Gd²⁶⁺ with a weaker or stronger exclusion principle

Gd²⁶⁺ (strontium-like gadolinium) has 38 electrons and a fixed nucleus, with H = Σᵢ(−½∇ᵢ² − 64/rᵢ) + W (continuum, nonrelativistic, atomic units), where W sums 1/rᵢⱼ over 703 pairs. Suppose that the electrons were fermions with g spin states: g = 2 is the real case, and g = 38 has the same lowest energy as bosons. Bound the lowest energy E(g) for g = 1, 2, 4, 6, 12 and 38.

Bounds on energies and on their ratios are rounded outwards (lower ones down, upper ones up). Gaps and percentages come from the printed numbers.

Without W, shell n holds gn² particles at −2048/n²:

g | shell populations | Σ 1/(2n²) | E(g) ≥
1 | 1, 4, 9, 16, 8 | 54/25 | −8848
2 | 2, 8, 18, 10 | 53/16 | −13568
4 | 4, 16, 18 | 5 | −20480
6 | 6, 24, 8 | 58/9 | −26397
12 | 12, 26 | 37/4 | −37888
38 | 38 | 19 | −77824

Smearing the 38 electrons to Gaussians of width s lowers their repulsion, and their difference from a screening charge (charges q shaped like exp(−r²/a²)) has a positive Coulomb energy. Dropping that square gives Onsager's inequality W ≥ Σᵢu(rᵢ) − D, with u(r) = maxₛ[Σq erf(r/√(a² + s²))/r − 1/(√(2π)s)] and D = ΣΣqq′/√(π(a² + a′²)). That leaves independent electrons, whose lowest levels we add up. This holds for every g, with g(2l + 1) places in each level of −½∇² − 64/r + u.

For g = 1, (q, a) = (1.9, 0.039), (6.2, 0.11), (16.3, 0.29), (13.5, 0.66) gives D ≤ 1782.35 and, per electron, the lower bounds 1s −1874.79, 2s −368.45, 2p³ −362.09, 3s −119.58, 3p³ −115.92, 3d⁵ −108.67, 4s −49.93, 4p³ −47.99, 4d⁵ −44.22, 4f⁷ −38.91, 5s −25.95, 5p³ −24.97, 5d⁴ −23.11, so E(1) ≥ −5220.87 − 1782.35 ≥ −7004. Hartree–Fock for 1s 2s 2p³ 3s 3p³ 3d⁵ 4s 4p³ 4d⁵ 4f⁷ 5s 5p³ 5d⁴ gives E(1) ≤ −6912.

For g = 2, (q, a) = (1.7, 0.023), (6.1, 0.066), (16.8, 0.18), (13.3, 0.44) gives D ≤ 2803.15 (the unrounded sum of self-energies near 50.1, 225, 626, 160 and cross terms near 167, 178, 57.9, 603, 206, 530) and, per electron, the lower bounds 1s² −1782.09, 2s² −314.63, 2p⁶ −302.19, 3s² −94.81, 3p⁶ −89.15, 3d¹⁰ −78.44, 4s² −40.60, 4p⁶ −38.21, 4d² −33.90, so E(2) ≥ −7893.76 − 2803.15 ≥ −10697. Hartree–Fock for [Kr] 4d² gives E(2) ≤ −10504.

For g = 4, (q, a) = (3, 0.019), (11.6, 0.065), (9.5, 0.16), (14, 0.28) gives D ≤ 4290.34 and, per electron, the lower bounds 1s⁴ −1657.30, 2s⁴ −260.57, 2p¹² −239.68, 3s⁴ −76.74, 3p¹² −69.67, 3d² −57.86, so E(4) ≥ −11806.36 − 4290.34 ≥ −16097. Hartree–Fock for 1s⁴ 2s⁴ 2p¹² 3s⁴ 3p¹² 3d² gives E(4) ≤ −15738.

For g = 6, (q, a) = (2.8, 0.015), (3.8, 0.033), (20.3, 0.086), (10.9, 0.25) gives D ≤ 5762.39 and, per electron, the lower bounds 1s⁶ −1556.32, 2s⁶ −221.91, 2p¹⁸ −195.21, 3s⁶ −68.80, 3p² −61.20, so E(6) ≥ −14718.36 − 5762.39 ≥ −20481. Hartree–Fock for 1s⁶ 2s⁶ 2p¹⁸ 3s⁶ 3p² gives E(6) ≤ −19964.

For g = 12, (q, a) = (3.3, 0.012), (7.2, 0.024), (15.2, 0.08), (12.3, 0.14) gives D ≤ 8322.17 and, per electron, the lower bounds 1s¹² −1390.49, 2s¹² −183.37, 2p¹⁴ −152.28, so E(12) ≥ −21018.24 − 8322.17 ≥ −29341. Hartree–Fock for 1s¹² 2s¹² 2p¹⁴ gives E(12) ≤ −28514.

For g = 38, (q, a) = (4.5, 0.0099), (19.9, 0.021), (13.5, 0.042) gives D ≤ 22466.78 (the unrounded sum of self-energies near 816, 7523, 1731 and cross terms near 4352, 1589, 6456) and, per electron, the lower bounds 1s³⁸ −852.50, so E(38) ≥ −32395.00 − 22466.78 ≥ −54862. Hartree–Fock for 1s³⁸ gives E(38) ≤ −52612. By hand, 38 copies of exp(−ζr) with ζ = 64 − 5 × 37/16 = 52.4375 give −38ζ²/2 ≤ −52244.

Each gap, split by evaluating the steps in the determinant, against its exchange and self-interaction energy X (uncertified):

g | gap | gap/upper bound's size | smearing loss | dropped square | the rest | X | gap/X
1 | 92 | 1.3% | 34 | 56 | 2 | 164 | 0.56
2 | 193 | 1.8% | 85 | 107 | 1 | 205 | 0.94
4 | 359 | 2.3% | 162 | 193 | 4 | 257 | 1.4
6 | 517 | 2.6% | 231 | 281 | 5 | 300 | 1.7
12 | 827 | 2.9% | 360 | 460 | 7 | 369 | 2.2
38 | 2250 | 4.3% | 905 | 1323 | 22 | 602 | 3.7

Thomas–Fermi theory would make E proportional to g^(2/3), which ratios of the bounds can test.

g | (g/2)^(2/3) | E(g)/E(2), certified | that scaling is
1 | 0.630 | 0.646 to 0.667 | too small
4 | 1.587 | 1.471 to 1.533 | too large
6 | 2.080 | 1.866 to 1.950 | too large
12 | 3.302 | 2.665 to 2.794 | too large
38 | 7.120 | 4.918 to 5.223 | too large

So the exclusion principle costs Gd²⁶⁺ between 41915 and 44358 hartree.